Pairing of 5 active electrons in shells of a cubic grain: quasi-spin bounds

Above 13 frozen levels, the model keeps three levels at ε = 0, 2, 3 (in model units), with room for 4, 6, 6 time-reversed pairs. Of the 5 electrons, one in level 1 stays unpaired (seniority 1), and its fixed energy 0 is left out. With p_j pairs in level j, and S₊ = Σ S_j₊ creating a pair in any state,
H = 4 p₂ + 6 p₃ − G S₊S₋, G = 0.3.
Bound the lowest energy E in this sector.

Bounds are rounded outwards (lower ones down, upper ones up), and the terms that go into them to the safe side. Gaps come from the printed numbers, unless stated otherwise.

Blocking leaves Ω = 3, 6, 6 places for 2 pairs. The levels are quasi-spins 3/2, 3, 3, with S_j₊S_j₋ = p_j(Ω_j − p_j + 1). The Fermi sea p = (2, 0, 0) gives E ≤ 0 − 0.3·(2·2) = −1.2. The total quasi-spin is ≤ 15/2, so its Casimir gives S₊S₋ ≤ 2·14 = 28 and E ≥ 0 − 0.3·28 = −8.4. The state φ that attains 28 fills each level to 2/15, and has energy (2/15)·60 − 8.4 ≤ −0.400.

Cooper pairs as bosons. Since p_j ≥ S_j₊S_j₋/Ω_j, Cauchy–Schwarz shows that each pair has at least the energy z, for any z < 0 with G Σ Ω_j/(2ε_j − z) ≤ 1. At z = −1.9203 that sum is 0.3·(3/1.9203 + 6/5.9203 + 6/7.9203) < 1, so E ≥ 2·(−1.9203) ≥ −3.841.

Two-level pieces. Write H as a sum of two pieces, each with one step of the spectrum and a share of G, so that E is at least the sum of their minima. With q pairs above level k, a piece is tridiagonal in q, for two quasi-spins that Perron–Frobenius makes maximal.
k | piece | quasi-spins | q | lowest ≥
1 | 4 q − 0.261 S₊S₋ | 3/2, 6 | 0 to 2 | −2.7411
2 | 2 q − 0.039 S₊S₋ | 9/2, 3 | 0 to 2 | −0.6943
Piece 1 has diagonal (−1.044, 0.085, 2.258) and off-diagonal −0.261·(√48, √66). Shifted by 2.7411, its pivots are 1.70, 0.899, 0.00021 > 0.
Piece 2 has diagonal (−0.624, 1.415, 3.61) and off-diagonal −0.039·(√96, √90). Shifted by 0.6943, its pivots are 0.0703, 0.0323, 0.061 > 0.
Summing both, E ≥ −3.436.

Cauchy–Schwarz. With weights w = 0.363, 0.373, 0.264 of sum 1, S₊S₋ ≤ Σ S_j₊S_j₋/w_j, so H ≥ Σ f_j(p_j) with convex f_j:
f₁ = −(0.3/0.363) p(4 − p), increments −2.479, −0.826, 0.826
f₂ = 4 p − (0.3/0.373) p(7 − p), increments −0.826, 0.783, 2.391, 4.000, 5.609, 7.217
f₃ = 6 p − (0.3/0.264) p(7 − p), increments −0.818, 1.455, 3.727, 6.000, 8.273, 10.545
The 2 smallest increments end at −0.826 (next: −0.826) and give p = (2, 0, 0), so E ≥ −3.3058 + 0 + 0 ≥ −3.306.

Barta. No off-diagonal element of H is positive, so E is at least the least local energy Hψ/ψ of any ψ > 0. With the amplitude Π x_j^p_j on each placement of the 2 pairs, Hψ/ψ = Σ 2ε_j p_j − G[2 + (Σ p_j/x_j)(Σ (Ω_j − p_j) x_j)]. For x = 1, 0.3244, 0.2424, the five lowest of the 6 fillings p and the highest are
(0, 0, 2): 12 − 0.3·(2 + 8.2509·5.916) ≥ −3.244
(2, 0, 0): 0 − 0.3·(2 + 2·4.4008) ≥ −3.241
(0, 2, 0): 8 − 0.3·(2 + 6.1653·5.752) ≥ −3.239
(0, 1, 1): 10 − 0.3·(2 + 7.2081·5.834) ≥ −3.216
(1, 1, 0): 4 − 0.3·(2 + 4.0827·5.0764) ≥ −2.818
(1, 0, 1): 6 − 0.3·(2 + 5.1255·5.1584) ≥ −2.532
So E ≥ −3.244.

The projected BCS state (S₁₊ + 0.3 S₂₊ + 0.22 S₃₊)²|blocked⟩/2! has a squared norm of about 5.80, the t² coefficient of (1 + t)³ (1 + 0.09 t)⁶ (1 + 0.0484 t)⁶. It has ⟨p⟩ ≈ 1.46, 0.348, 0.189 and, from unrounded values, Σ 2ε_j⟨p_j⟩ ≤ 2.52712 and ⟨S₊S₋⟩ ≥ 18.44091, so E ≤ 2.52712 − 0.3·18.44091 ≤ −3.0051. Barta's least and greatest local energies Hψ/ψ for a converged ψ > 0 (6 components, 10 ms) give −3.0118 ≤ E ≤ −3.0117, with ⟨p⟩ ≈ 1.46, 0.352, 0.189. That upper bound is a gain of 1.8117 on the sea, of which this projected state misses 0.36%.

The column G = 0.3 gives the gap from each lower bound above to −3.0117, as a share of that gain. The other two use their own gains, and retuned, unrounded bounds.
method | G = 0.075 | G = 0.3 | G = 1.2 | time
Casimir | 2568% | 297% | 35% | <1 ms
bosons | 266% | 46% | 11% | 40 ms
two-level pieces | 25% | 23% | 0.94% | 10 ms
Cauchy–Schwarz | 0.17% | 16% | 11% | 30 ms
Barta | 43% | 13% | 0.25% | 10 ms